A two-dimensional donor with Rashba coupling, in a Zeeman field

In effective atomic units, H = ½p² + (σ_xp_y − σ_yp_x) − ½σ_z − 1/r, with Pauli matrices σ. Enclose E, the lowest level with J_z = L_z + σ_z/2 = −3/2, in the 2D continuum.

Bounds, including intermediate ones, are rounded outwards (lower ones down, upper ones up), and each ε up to which W ≥ 0 is proved is rounded down. Gaps and percentages come from the printed numbers.

Without the attraction, H₀ has the lowest band ½p² − √(p_y² + p_x² + 0.5²). At its minimum the spin makes an angle with the field whose cosine is 0.5, and the energy is E₀ = −1²/2 − 0.5²/2 = −0.625.

Absorbing the coupling into a matrix gauge field costs at most (1 + 1)/2, so the diamagnetic inequality gives E ≥ −2 − 1 − 0.5 = −3.5. Giving 0.205p² to the attraction puts its lowest level in this sector, n = 3/2, at −(2/9)/0.41. Then the band of H₀ − 0.205p² starts at −1²/1.18 − 0.59·0.5²/2 ≥ −0.9213. Together, E ≥ −1.4634. From above, the trial function r e^(−λr) with n, m, spin = 3/2, −1, ↓ has ⟨H⟩ = 0.5λ² − (2/3)λ + 0.5, and λ = 0.67 gives E ≤ 0.2778.

To prove E ≥ ε, show that H − ε has no negative eigenvalue. For a share t of the kinetic energy, write H − ε = [t(p² + λ²)/2 − 1/r] + W. The bracket is diagonal in the Sturmians, which are Coulomb functions with the common exponent λ and ⟨1/r⟩ = 1. Its entries are tλn − 1, with n = radial nodes + |m| + ½, so only the first few are negative. If W ≥ 0, then W ≥ WP(PWP)⁻¹PW for any projector P (Aronszajn), and with P on a few Sturmians that leaves a finite matrix. For one function φ, with w = ⟨s, Wφ⟩ on each Sturmian s, the determinant changes sign, so that one negative eigenvalue is lifted, if ⟨φ, Wφ⟩ + Σw²/(tλn − 1) < 0. Sturmians left out of a table have w = 0.

Take t = 0.325, λ = 1.5 and ε = −1.202. Then the band of H₀ − 0.1625p² starts at −1²/1.35 − 0.675·0.5²/2 ≥ −0.82512. That is at least ε + tλ²/2 = −0.836375, so W ≥ 0. For the single Sturmian φ with n, m, spin = 3/2, −1, ↓,
  Wφ = [1.51875/r + 0.077 + (σ_xp_y − σ_yp_x) − ½σ_z]φ.
The table has each operator's element between s and φ at λ = 1. By scaling, w is their sum with the weights 0.077/1.5 ≈ 0.0513333, 1 and −0.5/1.5 ≈ −0.333333, plus 1.51875 for s = φ.
s (n, m, spin) | overlap | σ_xp_y − σ_yp_x | σ_z | w | tλn − 1 | w²/(tλn − 1)
3/2, −1, ↓ | 3/2 | 0 | −3/2 | 2.09575 | −0.26875 | −16.3430
5/2, −1, ↓ | −√3/2 | 0 | √3/2 | −0.333131 | 0.21875 | 0.507320
5/2, −2, ↑ | 0 | −√3 | 0 | −1.73205 | 0.21875 | 13.7143
The last column and ⟨φ, Wφ⟩ = 2.09575 add up to −0.026 < 0. That lifts the bracket's only negative entry, so E ≥ −1.202.

A mixture φ = Σ c·s does better, at t = 0.29, λ = 1.5 and ε = −1.125. Then the band of H₀ − 0.145p² starts at −1²/1.42 − 0.71·0.5²/2 ≥ −0.79298. That covers ε + tλ²/2 = −0.79875. With ⟨X⟩ for ⟨s, Xφ⟩ at λ = 1.5,
  w = ⟨s, Wφ⟩ = 1.065·n·c + ⟨σ_xp_y − σ_yp_x⟩ − 0.5⟨σ_z⟩.
s (n, m, spin) | c | ⟨1⟩ | ⟨σ_xp_y − σ_yp_x⟩ | ⟨σ_z⟩ | w | tλn − 1 | w²/(tλn − 1)
3/2, −1, ↓ | 20 | 20.000 | −32.909 | −20.000 | 9.041 | −0.3475 | −235.2
5/2, −1, ↓ | 0 | −9.661 | 4.472 | 9.661 | −0.3585 | 0.0875 | 1.469
5/2, −2, ↑ | 19 | 33.157 | −36.055 | 33.157 | −2.046 | 0.0875 | 47.84
7/2, −1, ↓ | −2 | −4.6667 | 13.435 | 4.6667 | 3.647 | 0.5225 | 25.46
7/2, −2, ↑ | −2 | −18.83 | 0 | −18.83 | 1.960 | 0.5225 | 7.352
9/2, −1, ↓ | 0 | 2.582 | −2.449 | −2.582 | −1.158 | 0.9575 | 1.400
9/2, −2, ↑ | 0 | 2.309 | 5.477 | 2.309 | 4.323 | 0.9575 | 19.52
Here Σ cw = 130.7 and the last column sums to −132.2. Their total is negative, so E ≥ −1.125.

Now P takes all Sturmians with n ≤ N. The upper bound is Rayleigh–Ritz's in the same shells, with its own λ, and both are checked in interval arithmetic.
N | functions | λ | t | lower | upper | gap/binding | seconds, given λ
3/2 | 1 | 1.4 | 0.35 | −1.20 | 0.3 | 3.1 | 0.009
5/2 | 3 | 1.3 | 0.35 | −1.149 | −1.076 | 0.15 | 0.009
7/2 | 5 | 1.4 | 0.313 | −1.1215 | −1.105 | 0.034 | 0.01
11/2 | 9 | 1.4 | 0.31 | −1.11656 | −1.11571 | 0.0017 | 0.009
15/2 | 13 | 1.4 | 0.31 | −1.1163504 | −1.116321 | 6.0e-5 | 0.009
21/2 | 19 | 1.4 | 0.31 | −1.11634309 | −1.11634292 | 3.5e-7 | 0.009
The binding energy obeys 0.49134292 ≤ E₀ − E ≤ 0.49134309, and relative gaps use its lower end. The earlier lower bounds fall short of the best upper one by 485% (diamagnetic inequality), 71% (shared kinetic energy), 17% (one-function projection) and 1.8% (mixture).

Perturbation theory from −2/9 adds 0.5 at first order, and −2 (|m| = 2) at second order. Its total, −1.722, is below the best lower bound by 123% of the binding energy.

At N = 15/2 and λ = 1.4, a small t leaves more Sturmians with tλn < 1, and a large t makes W ≥ 0 fail sooner:
t | 1/(tλ) | W ≥ 0 is proved up to ε = | lower
0.03 | 23.8 | −0.6662 | none found
0.08 | 8.93 | −0.7369 | none found
0.2 | 3.57 | −0.9210 | −1.116392
0.31 | 2.30 | −1.1147 | −1.1163504
0.61 | 1.17 | −1.9287 | −1.929

The best Ritz function's moments (uncertified), with the first trial's in brackets, are ⟨1/r⟩ ≈ 0.679 (0.447), ⟨r⟩ ≈ 1.84 (2.99), ⟨σ_xp_y − σ_yp_x⟩ ≈ −1.29 (0) and ⟨σ_z⟩ ≈ 0.269 (−1.00). The weights of abs(m) = 1 and 2 are 0.3656 and 0.6344.

Other levels, bounded the same way:
sector | level | lower | upper | level − E ≥ | ≤
J_z = 1/2 | 1 | −3.22078 | −3.22077 | −2.10444 | −2.10442
J_z = −1/2 | 1 | −2.61894 | −2.61891 | −1.50260 | −1.50256
J_z = 3/2 | 1 | −1.23575 | −1.23574 | −0.11941 | −0.11939

Varying the Zeeman field:
Zeeman field | E₀ | binding at least | at most
0 | −0.5 | 0.58113 | 0.58114
0.25 | −0.53125 | 0.54259 | 0.54261
0.5 | −0.625 | 0.49134 | 0.49135
1 | −1 | 0.34245 | 0.34246
2 | −2 | 0.15905 | 0.15906